Casimir inequalities for the spin-(½, 1, ½) Heisenberg trimerized chain

Each cell n ∈ ℤ has spins aₙ, bₙ and cₙ of lengths ½, 1 and ½ (ħ = 1), and

H = Σₙ [−4 (aₙ·bₙ + bₙ·cₙ) + cₙ·aₙ₊₁].

Bound the ground-state energy per cell, e, in exact rationals by adding angular momenta.

Bounds and percentage ranges are rounded outwards (lower ends down, upper ends up). The gap and percentages come from the printed bounds.

Averaged over n, let x = ⟨aₙ·bₙ + bₙ·cₙ⟩/2 and y = ⟨cₙ·aₙ₊₁⟩, so that e = −8x + y. A block here is two groups of spins, with one coupling inside each and one between them. The pairs in a group of total length A add up to [A(A + 1) − Σs(s + 1)]/2, and groups of lengths A ≥ B have a scalar product in [−B(A + 1), AB]. A block's lowest level, averaged over its images under the lattice's symmetries, is a linear inequality on the means, and a linear program combines these.

Single bonds give x ≤ 1/2 and y ≥ −3/4, so e ≥ −4 − 3/4 = −19/4 = −4.75. Such blocks of three, four, five or six gain nothing in x and y alone.

All two-group blocks of up to six among seven consecutive spins (ordered a₁, b₁, c₁, a₂, …), with 12 unknowns, stay at −19/4.

From above, take products of blocks in which two groups at full length are coupled to their least total spin. The projection theorem gives the moments, and a bond between blocks has their product. Periods of 1, 2 and 3 cells were searched.
- Single spins, repeated every two cells: point a₁, b₁, c₁ up and a₂, b₂, c₂ down. Then x = 1/2 and y = −1/4, so e ≤ −17/4 = −4.25.
- Pairs: nothing lower was found.
- Up to five spins: nothing lower was found.

Numerically, locally translation-invariant density matrices on 9 spins certify e ≥ −4.349 (0.7 s for the best cluster tried), and a matrix-product state of bond dimension 32 certifies e ≤ −4.335 (1 s). The gap between the rational bounds −19/4 and −17/4 is 0.500, about 12% of |e| ≈ 4.335. By the numerical bounds, the rational lower bound's own error is 80 to 83% of that gap.

The matrix-product state has x = 0.4955 and y = −0.3712 (uncertified). Its excess over −19/4 is the sum of each inequality's slack times its multiplier:

inequality | slack | multiplier | product
x ≤ 1/2 | 0.0045 | 8 | 0.0360
y ≥ −3/4 | 0.3788 | 1 | 0.3788

These products, from the rounded means, add up to 0.4148.